Rotational levels of ⁸⁰Se¹H⁻ up to J = 16

For the ¹Σ⁺ state of ⁸⁰Se¹H⁻, let ρ = r/(1.477 Å) > 0 be the scaled bond length and z = 1 − 1/ρ. At rotational quantum number J, in cm⁻¹,

H_J = 7.764(−d²/dρ² + J(J + 1)/ρ²) + V, V = 181000z² − 89000z³ − 180000z⁴ − 126000z⁵ + 860000z⁶.

The constant B = 7.764 belongs to the reduced mass 0.99527 u. V was fitted to CCSD(T)/def2-TZVPPD energies from 1.19 to 2.07 Å (rms error 9 cm⁻¹ about its unrounded minimum) and made to keep a single well outside that range; the rounded numbers define H_J.

Bound the lowest eigenvalue E(J) for J ≤ 16, and the rotational constant B₀ = 7.764⟨1/ρ²⟩ of the J = 0 state. All claims are about this model, not about experiment.

Bounds, including the coefficients of linear ones, the range of B₀'s percentage change and any figure marked "at least", are rounded outwards (lower ones down, upper ones up). Gaps and percentages come from the printed numbers.

By Sturm's theorem V ≥ 128330(z − 0.00021)² − 0.1 for all z < 1. The right side is Kratzer's potential, 128330/ρ² − 256606.1/ρ + 128276. Its 1/ρ² term joins the centrifugal one, leaving a Coulomb problem at any J. With g = 128330/7.764 = 16528.8511 and n = ½ + √(g + (J + ½)²),

E(J) ≥ 128330·0.99979²·(1 − g/n²) − 0.1.

At J = 0, n = 129.065552 and E ≥ 993; at J = 16, n = 130.119062 and E ≥ 3046. The curve 128000z², also under V and with its own g = 16486.3472, gives a lower bound β on the next level when n is raised by 1.

Trial functions ρ^p exp(−bρ) have rational moments. For J = 0 take p = 151.4 and b = 150, so that (302.8 − k)⟨zᵏ⁺¹⟩ = (2.8 − 2k)⟨zᵏ⟩ + k⟨zᵏ⁻¹⟩ and ⟨z⟩ = 0.00925, ⟨z²⟩ = 0.0033380, ⟨z³⟩ = 4.82×10⁻⁵, ⟨z⁴⟩ = 3.29×10⁻⁵, ⟨z⁵⟩ = 7.25×10⁻⁸ and ⟨z⁶⟩ = 5.50×10⁻⁷. The kinetic energy is 7.764·150²/301.8 = 578.83 and ⟨V⟩ = 604.17 − 4.29 − 5.92 − 0.01 + 0.47. The sum ε, rounded up below, is an upper bound, and with the variance σ² Temple's lower bound is ε − σ²/(β − ε).

J | Kratzer's bound | p | b | ε | σ² | β | Temple's bound
0 | 993 | 151.4 | 150 | 1173.3 | 1900 | 2940 | 1172.1
4 | 1147 | 151.5 | 150 | 1326.2 | 1870 | 3090 | 1325.0
8 | 1543 | 151.85 | 150 | 1722.3 | 1810 | 3478 | 1721.2
12 | 2179 | 151.4 | 149 | 2358.5 | 1900 | 4099 | 2357.3
16 | 3046 | 151.14 | 148 | 3229.3 | 1960 | 4947 | 3228.1

At J = 16 the gap between the bounds, relative to the rotational energy 2056, is 8.9% with Kratzer's curve (200 ms) and 0.058% with Temple's (60 ms, given β). Mixing in the powers ρ^(p−2) to ρ^(p+2) gives [3229.00442, 3229.00506], or 3.1×10⁻⁵% (3 ms, given β, p and b), and with ρ^(p−4) to ρ^(p+4) the gap is 4.9×10⁻⁷% (6 ms). Those nine functions give 1172.98425 ≤ E(0) ≤ 1172.98426, 1325.83628 ≤ E(4) ≤ 1325.83629, 1722.00298 ≤ E(8) ≤ 1722.00299, 2358.16682 ≤ E(12) ≤ 2358.16683 and 3229.00495 ≤ E(16) ≤ 3229.00496.

H_J is linear in λ = J(J + 1), so E is a minimum of linear functions and concave in λ. It lies above the chord from λ = 0 to 272, and below the line given by the J = 0 trial function, whose ⟨1/ρ²⟩ is 300²/(302.8·301.8). For all 17 values of J at once,

1172.98 + 7.55889λ ≤ E(J) ≤ 1173.3 + 7.64633λ.

At J = 8 (λ = 72) this reads 1717.22008 ≤ E ≤ 1723.83576. The chord loses 4.8 there, against 180 for Kratzer's curve.

B₀ is the slope at λ = 0, so it lies between the slopes of the chords on either side. The operator is just as well defined for the unphysical λ = ±¼. Thirteen functions give E ≥ 1171.071911 at λ = −¼, E ≤ 1172.984253 at 0 and E ≥ 1174.896552 at ¼, so 7.64919 ≤ B₀ ≤ 7.64937. Zero-point motion thus changes the rotational constant of ⁸⁰Se¹H⁻ by −1.479% to −1.476%. Dunham's first-order estimate, with ω = 2√(7.764·181000) and a₁ = −89000/181000 − 2, is B + 3B²(1 + a₁)/ω = 7.650220, too high by at least 0.00085.

Concavity also makes the rigid rotor E(0) + B₀λ an upper bound. Its certified excess, beside the usual centrifugal estimate (7.764²/181000)λ², is:

J | excess | estimate
4 | [0.1317, 0.1354] | 0.13321
8 | [1.722, 1.736] | 1.7265
12 | [8.091, 8.120] | 8.1048
16 | [24.558, 24.608] | 24.6394

At J = 16 the estimate is too high by at least 0.031.

Gaps and ratios use the printed bounds unless stated. Intermediate decimals and uncertified values are each rounded from full precision.